Conditions for an energy difference from 2-RDM bounds: 6 electrons in 6 orbitals of the cation N[CH+]N with its N3–H7 and N3–H8 bonds stretched to 1.35 Å

The cation CH₅N₂⁺ (SMILES N[CH+]N, with its heavy atoms numbered from the left), with its N3–H7 and N3–H8 bonds stretched from 1.01 to 1.35 Å. Bond lengths in Å: N1–C, C–N3 1.30. We keep 6 electrons in 6 localized RHF/def2-SVP orbitals, and freeze the other 18. Filled in the mean field: 1 = σ(N3–H7), 2 = π(C–N3), 3 = σ(N3–H8). Empty: 4 = σ*(N3–H7), 5 = σ*(N3–H8), 6 = π*(N1–C–N3).

H = Σ h_pq E_pq + ½ Σ (pq|rs)(E_pq E_rs − δ_qr E_ps), where E_pq = a_p†a_q + b_p†b_q, and a and b annihilate up and down electrons. Our bounds are for this finite model, defined by these rounded integrals, with h_pq = h_qp, (pq|rs) = (qp|rs) = (rs|pq) and all others zero. Repulsion integrals under 10 were replaced by their mean field. All energies are in millihartree.
h11 = −3417, h22 = −3149, h33 = −3341, h44 = −2535, h55 = −2552, h66 = −2037, h13 = −215, h14 = −540, h15 = −49, h26 = −490, h34 = 34, h35 = −535, h45 = 18
(11|11) = 683, (11|22) = 491, (11|33) = 438, (11|44) = 597, (11|55) = 394, (11|66) = 332, (22|22) = 576, (22|33) = 481, (22|44) = 420, (22|55) = 423, (22|66) = 428, (33|33) = 661, (33|44) = 382, (33|55) = 595, (33|66) = 331, (44|44) = 618, (44|55) = 344, (44|66) = 292, (55|55) = 617, (55|66) = 298, (66|66) = 515
(12|12) = 41, (13|13) = 25, (14|14) = 162, (15|15) = 20, (16|16) = 14, (23|23) = 34, (24|24) = 16, (25|25) = 16, (26|26) = 98, (34|34) = 22, (35|35) = 166, (36|36) = 11, (45|45) = 14
(11|13) = 16, (11|14) = 81, (11|26) = 112, (11|34) = 26, (11|35) = 122, (22|13) = 21, (22|14) = 129, (22|26) = 94, (22|34) = −17, (22|35) = 131, (22|45) = −25, (33|13) = 44, (33|14) = 111, (33|15) = 33, (33|26) = 107, (33|34) = −27, (33|35) = 68, (33|45) = −10, (44|14) = −12, (44|15) = −11, (44|26) = 88, (44|34) = 30, (44|35) = 101, (55|13) = 30, (55|14) = 100, (55|15) = 28, (55|26) = 90, (55|34) = −25, (55|35) = −11, (66|14) = 73, (66|26) = −44, (66|34) = −16, (66|35) = 73, (66|45) = −18
(12|16) = 23, (12|23) = 19, (12|24) = 22, (12|36) = 12, (12|46) = 14, (13|14) = 25, (13|15) = 19, (13|26) = 17, (13|35) = 17, (13|45) = 10, (14|26) = 46, (14|34) = −21, (14|35) = 55, (14|45) = −15, (15|45) = 12, (16|23) = 12, (16|24) = 12, (23|25) = 20, (23|36) = 19, (23|56) = 13, (24|46) = 10, (25|36) = 12, (25|56) = 10, (26|35) = 46, (34|45) = 14, (35|45) = −17

Let Δ be the energy of the lowest doublet with 5 electrons less that of the lowest singlet with 6, which is an ionization energy within these orbitals. The difference of two lower bounds only estimates Δ. A rigorous window takes each lower bound against the other state's upper bound, so its width is the sum of the two gaps. Which conditions narrow it? The variational 2-RDM (two-electron reduced density matrix) lower bound, or bootstrap, is a semidefinite program. Its unknowns are the one- and two-body moments (expectation values), and it minimizes ⟨H⟩ under conditions that the true state meets. The moments that it finds, the minimizer, need not be those of any state. They can be taken real, and averaged over spin rotations and the changes of orbitals' signs that leave H unchanged. For an open shell, averaging over rotations makes the program smaller but the bound weaker. We start with the sum rules ⟨N⟩ = 6, ⟨E_pq N⟩ = 6⟨E_pq⟩ and ⟨S²⟩ = 0 for the singlet, or ⟨N⟩ = 5, ⟨E_pq N⟩ = 5⟨E_pq⟩ and ⟨S²⟩ = ¾ for the doublet, and with ⟨O†O⟩ ≥ 0 for every O that removes two electrons (the P condition), adds two (Q) or moves one (G). At each step we try further conditions, going on to larger ones, up to a limit, if none gains much. We shortlist them by their results, and from that list keep for both states the cheapest that narrows the window at least three quarters as much as the best. Where a cost differs between the states we give the larger.

For orbital 1, say, α1 = a1†a1, β1 = b1†b1, α1′ = 1 − α1, n1 = E11, m1 = 2 − n1, q1 = n1 − 1, S1 is its spin, and z1, s1 and d1 project on zero, single and double occupation. Numbers are computed in floating point unless they are called proved. Proved bounds are rounded outwards. Unproved energies and gains can be off by 1 in their last digit, as we round them so that they add up. Working uses the printed numbers, an expectation value given without working uses the unrounded moments, and a 0 may be a small number rounded.

The upper bounds come from trial states. Their main configurations are given as the number of electrons in each orbital, with their weights rounded down.
With 6 electrons, the lowest singlet eigenvector is at −12523.768, with 222000 94.3%, 220020 1.7%, 022200 1.5%, 202002 0.90%, 211011 0.33%, 112101 0.32%.
With 5 electrons, the lowest doublet eigenvector is at −11853.864, with 212000 91.5%, 211010 2.2%, 112100 2.1%, 202001 1.4%, 210020 0.88%, 012200 0.77%.
They put Δ at 669.904.

Step 1. P, Q and G leave gaps of 3.860 and 6.153. So the difference of the two lower bounds has an error of −2.293, and the window on Δ has width 10.013.

We look at the singlet. We show a few of the moments, rounded, in units of 10⁻⁴. We mostly pick ones that differ a lot from the trial state's, or that a test below depends on.
moment | meaning | trial state | minimizer
d5 | σ*(N3–H8) doubly occupied | 181 | 202
m2 | holes in π(C–N3) | 283 | 334
m2n4 | holes in π(C–N3) times electrons in σ*(N3–H7) | 51 | 124
n4n5 | electrons in σ*(N3–H7) times electrons in σ*(N3–H8) | 47 | 135
S2·S5 | spin correlation of π(C–N3) and σ*(N3–H8) | 8 | 20
E53² | a pair from σ(N3–H8) to σ*(N3–H8) | −2618 | −2715
E62² | a pair from π(C–N3) to π*(N1–C–N3) | −1922 | −2121
Against the trial state, the minimizer changes the terms of H that move no electrons by +6.02. Among the others, it saves most on moving a pair from π(C–N3) to π*(N1–C–N3) (−1.95), then a pair from σ(N3–H8) to σ*(N3–H8) (−1.61), then a pair from σ(N3–H7) to σ*(N3–H7) (−1.47).
With K = n4 + n5 + n6 electrons excited, ⟨K(K − 1)⟩/⟨K⟩ would be 1 for double excitations alone. It is 1.06 in the trial state and 1.37 in the minimizer, whose excitations come in larger bunches.

To find the numbered tests, we scan thousands of simple inequalities at the minimizer, and pick a few that it breaks, favouring short ones with a large estimated gain.

(1) The spin of π(C–N3) can couple to σ*(N3–H8) only while that holds one electron, and S2·S5 is −¾ in a singlet and ¼ in a triplet. So S2·S5 ≤ ¼ s5.
⟨¼ s5 − S2·S5⟩ = ¼(55) − 20 = −6.25, which is impossible. The trial state gives 8.2.

We look at the doublet.
moment | meaning | trial state | minimizer
d5 | σ*(N3–H8) doubly occupied | 104 | 126
q2 | excess electrons in π(C–N3) | −165 | −105
S2·S4 | spin correlation of π(C–N3) and σ*(N3–H7) | 52 | 96
S2·S5 | spin correlation of π(C–N3) and σ*(N3–H8) | 52 | 99
E53² | a pair from σ(N3–H8) to σ*(N3–H8) | −1950 | −2124
Against the trial state, the minimizer changes the terms of H that move no electrons by +6.32. Among the others, it saves most on moving a pair from σ(N3–H8) to σ*(N3–H8) (−2.90), then a pair from σ(N3–H7) to σ*(N3–H7) (−2.84), then two electrons from σ(N3–H7) and σ(N3–H8) to σ*(N3–H7) and σ*(N3–H8) (−1.74).

(2) W = 3 S3·S5 − 5 S2·S5 vanishes unless σ*(N3–H8) has an unpaired electron. If only orbital 3 has one too, W ≥ −9/4, and if only 2 has, W ≥ −5/4. If both have, W is −½ in the quartet and −3 or 4 in the doublets. So W ≥ −3 s5.
⟨3 s5 + 3 S3·S5 − 5 S2·S5⟩ = 3(249) + 3(−152) − 5(99) = −204, which is impossible. The trial state gives 57. Mixing in 204/261 ≈ 78% of the trial state would repair it, so alone it can close at most that much of the gap.

(3) X = q2 + n6, the electrons in π(C–N3) and π*(N1–C–N3) less 1, takes integer values, so X² ≥ X.
⟨X⟩ = ⟨q2 + n6⟩ = −105 + 189 = 84
⟨X²⟩ = ⟨1 + n6 − s2 + 2 d6 + 2 q2n6⟩ = 10000 + 189 − 9807 + 2(3) + 2(−174) = 40
⟨½X(X − 1)⟩ = ½(40) − ½(84) = −22, which is impossible. The trial state gives 5.6.

Erdahl's T1 condition is ⟨O†O + OO†⟩ ≥ 0 for any sum O of products of three annihilators. The three-body terms cancel. Braces limit O to some orbitals. Three sets in braces give the orbitals for each of O's three factors. Doublet or quartet limits O to that spin. We can ask that a few orbitals have a positive reduced density matrix, with only the electron numbers and spins that the other orbitals can complete. Its higher moments are new unknowns, shared with any other condition on those orbitals.
A condition's cost is its number of Lagrange multipliers: one for an equation or inequality, and r(r + 1)/2 for each spin block with r rows, which makes 2034 for P, Q and G. Its gain is the rise in the bound when we add it and solve again.
To search for good orbitals for a type of condition, we estimate the gains of many choices for one state, solve with up to three of the most promising, and list the best for that state. Other candidates may just take the orbitals of a numbered test. In all we solve with 17 conditions, and list 9.
condition | cost | singlet's gain | doublet's gain | error | width
(2) alone | 1 | 0.023 | 0.192 | −2.124 | 9.798
density matrix of {2,6} | 15 | 0.070 | 0.124 | −2.239 | 9.819
density matrix of {2,5} | 15 | 0.018 | 0.171 | −2.140 | 9.824
(1) for every choice of orbitals | 30 | 0.022 | 0.422 | −1.893 | 9.569
doublet T1 on {2}{1,3}{4,5} | 36 | 0.096 | 0.593 | −1.796 | 9.324
T1 on {1,3,4} | 37 | 0.244 | 0.060 | −2.477 | 9.709
T1 on {1,2,4} | 37 | 0.000 | 0.400 | −1.893 | 9.613
density matrix of {2,3,5} | 105 | 0.091 | 0.942 | −1.442 | 8.980
T1 on {2,4}{4,5}{1,3,4} | 199 | 0.129 | 0.820 | −1.602 | 9.064
We keep the density matrix of {2,3,5}, and the gaps become 3.769 and 5.211.

Step 2. The doublet has the larger gap.
moment | meaning | trial state | minimizer
z1 | σ(N3–H7) empty | 94 | 145
m1n4 | holes in σ(N3–H7) times electrons in σ*(N3–H7) | 616 | 731
S2·S4 | spin correlation of π(C–N3) and σ*(N3–H7) | 52 | 98
E41² | a pair from σ(N3–H7) to σ*(N3–H7) | −1832 | −2021
E21E42 | electrons from σ(N3–H7) to π(C–N3) and from π(C–N3) to σ*(N3–H7) | −1568 | −1860

T2 is like T1, but for products of a creator followed by two annihilators. The negative eigenvalues of the whole T1 matrix, over spin orbitals, add up to −672 in those units, with most weight on products of the orbitals 124 (19%), 235 (8%), 145 (8%) and 345 (7%). Those of T2 add up to −3171, led by 1†12 (5%), 1†14 (5%), 4†24 (5%) and 2†14 (4%).

(4) This tests the amplitude for moving an electron from σ(N3–H7) to σ*(N3–H7) with the T1 operators u = a1b2a4, v = a1b1a2 and w = a2a4b4, writing (u,v) for ⟨u†v + vu†⟩.
(u,u) = ⟨α1β2α4 + α1′β2′α4′⟩ = ⟨¼ m1 + ¼ n4 − ¼ m1q2 − ¼ m1n4 + ¼ q2n4 − ⅓ S1·S2 + ⅓ S1·S4 − ⅓ S2·S4⟩ = ¼(506) + ¼(490) − ¼(33) − ¼(731) + ¼(35) − ⅓(−91) + ⅓(−136) − ⅓(98) ≈ 19.1
(v,v) = ⟨α1β1α2 + α1′β1′α2′⟩ = ⟨½ − ½ m1 + ½ q2 + z1 − ½ m1q2⟩ = 5000 − ½(506) + ½(−126) + 145 − ½(33) = 4812.5
(w,w) = ⟨α2α4β4 + α2′α4′β4′⟩ = ⟨½ − ½ q2 − ½ n4 + d4 + ½ q2n4⟩ = 5000 − ½(−126) − ½(490) + 122 + ½(35) = 4957.5
(u,v) = ⟨a4†b2†b1a2⟩ = ⟨⅙ E41 + ⅙ E41q2 + ⅓ E21E42⟩ = ⅙(1546) + ⅙(25) + ⅓(−1860) ≈ −358
(u,w) = ⟨−a2†b4†b2a1⟩ = ⟨−⅙ E41 − ⅙ E41q2 − ⅓ E21E42⟩ = −⅙(1546) − ⅙(25) − ⅓(−1860) ≈ 358
(v,w) = ⟨a4†b4†b1a1⟩ = ⟨½ E41²⟩ = ½(−2021) = −1010.5
For O = 18u + v − w, (O,O) = 324(19.1) + 4812.5 + 4957.5 + 36(−358) − 36(358) − 2(−1010.5) ≈ −7797, which is impossible. The trial state gives 4029.

(5) The spin of π(C–N3) can couple to σ*(N3–H7) only while that holds one electron. So S2·S4 ≤ ¼ s4.
⟨¼ s4 − S2·S4⟩ = ¼(245) − 98 ≈ −37, which is impossible. The trial state gives 13.8.

T2′ extends T2 by letting each of its two squares add its own single annihilators, on any of the same orbitals, to O.
We solve with 26 conditions, and list 11.
condition | cost | singlet's gain | doublet's gain | error | width
(4) with any coefficients | 6 | 0.000 | 0.312 | −1.130 | 8.668
(5) for every choice of orbitals | 30 | 0.001 | 0.200 | −1.243 | 8.779
T1 on {1,2,4} | 37 | 0.000 | 0.409 | −1.033 | 8.571
T2′ on {2,4} | 81 | 0.000 | 0.015 | −1.427 | 8.965
density matrix of {1,2,4} | 105 | 0.078 | 0.713 | −0.807 | 8.189
T1 on {1,4}{2,6}{1,4,5} | 157 | 0.130 | 0.771 | −0.801 | 8.079
doublet T1 on {2,6}{1,2,4}{1,4,6} | 171 | 0.256 | 0.895 | −0.803 | 7.829
quartet T1 | 210 | 0.076 | 0.072 | −1.446 | 8.832
T1 on {1,2,4,6} | 220 | 0.257 | 0.901 | −0.798 | 7.822
T2′ on {1,4,5}†{2}{1,4,5} | 396 | 0.003 | 0.859 | −0.586 | 8.118
T1 on {2}{1,3,4,5,6}{1,2,3,4,5,6} | 520 | 0.612 | 1.514 | −0.540 | 6.854
We keep T1 on {2}{1,3,4,5,6}{1,2,3,4,5,6}, and the gaps become 3.157 and 3.697.

Step 3. The doublet has the larger gap.
moment | meaning | trial state | minimizer
m1m3 | holes in σ(N3–H7) times holes in σ(N3–H8) | 60 | 160
m1n5 | holes in σ(N3–H7) times electrons in σ*(N3–H8) | 60 | 146
S4·S5 | spin correlation of σ*(N3–H7) and σ*(N3–H8) | −3 | 18
E53² | a pair from σ(N3–H8) to σ*(N3–H8) | −1950 | −2039
E61E42 | electrons from σ(N3–H7) to π*(N1–C–N3) and from π(C–N3) to σ*(N3–H7) | −125 | −262

We solve with 21 conditions, and list 11. From a long list like this one we also drop some at random, but never the best of all for that state.
condition | cost | singlet's gain | doublet's gain | error | width
T2′ on {1,2} | 81 | 0.000 | 0.000 | −0.540 | 6.854
T1 on {1,3}{1,3,5}{3,4,5} | 146 | 0.425 | 0.400 | −0.565 | 6.029
quartet T1 | 210 | 0.047 | 0.061 | −0.526 | 6.746
doublet T1 on {1,3,4,5} | 210 | 0.759 | 0.520 | −0.779 | 5.575
T1 on {1,3,4,5} | 220 | 0.759 | 0.520 | −0.779 | 5.575
T1 on {1,2,3,4,5} | 875 | 1.129 | 0.776 | −0.893 | 4.949
T2 on {3,4,5}†{1,3,4}{1,3,4,5} | 1206 | 0.442 | 0.468 | −0.514 | 5.944
T2 on {1,3,4,5} | 2380 | 0.797 | 1.033 | −0.304 | 5.024
doublet T1 | 2485 | 1.957 | 1.852 | −0.645 | 3.045
all of T1 | 2695 | 1.961 | 1.861 | −0.640 | 3.032
T2′ on {1,3,4,5} | 2928 | 0.882 | 1.102 | −0.320 | 4.870
We keep doublet T1, and the gaps become 1.200 and 1.845. The window is narrower, but the two errors cancel less well than before.

Step 4. The doublet has the larger gap.
moment | meaning | trial state | minimizer
q2 | excess electrons in π(C–N3) | −165 | −106
m1m3 | holes in σ(N3–H7) times holes in σ(N3–H8) | 60 | 151
m1q2 | holes in σ(N3–H7) times excess electrons in π(C–N3) | −11 | 52
E53² | a pair from σ(N3–H8) to σ*(N3–H8) | −1950 | −2002
E62E53 | electrons from π(C–N3) to π*(N1–C–N3) and from σ(N3–H8) to σ*(N3–H8) | −198 | −288

We solve with 6 conditions, and list 3.
condition | cost | singlet's gain | doublet's gain | error | width
density matrix of {1,3,4,5} | 860 | 0.142 | 0.649 | −0.138 | 2.254
all of T1 | 2695 | 0.004 | 0.009 | −0.640 | 3.032
T2′ on {1,2,4,6} | 2928 | 0.017 | 0.017 | −0.645 | 3.011
We keep the density matrix of {1,3,4,5}, and the gaps become 1.058 and 1.196.

In one more step we find no promising test that differs much from the earlier ones. We solve with 8 conditions, but the one that we would keep narrows the window by only 13%. We stop without it.

For comparison, P, Q and G would leave 1.196 and 1.838 with all of T1 at a cost of 2695, or 0.195 and 0.265 with all of T2′ at a cost of 30201.

For the member of the multiplet with Sz = S, which S₊ annihilates, instead of the average over rotations, P, Q and G alone would cost 5772 and leave an energy gap of 2.388 for the doublet.

For the conditions that we kept, the Lagrange multipliers write H as a constant plus terms with nonnegative expectation values (a sum-of-squares certificate, too long to print). Rounding them and the trial states, checking in exact arithmetic and rounding the result outwards proves −12524.827 ≤ E(singlet) ≤ −12523.767 and −11855.061 ≤ E(doublet) ≤ −11853.864.
So 668.706 ≤ Δ ≤ 670.963.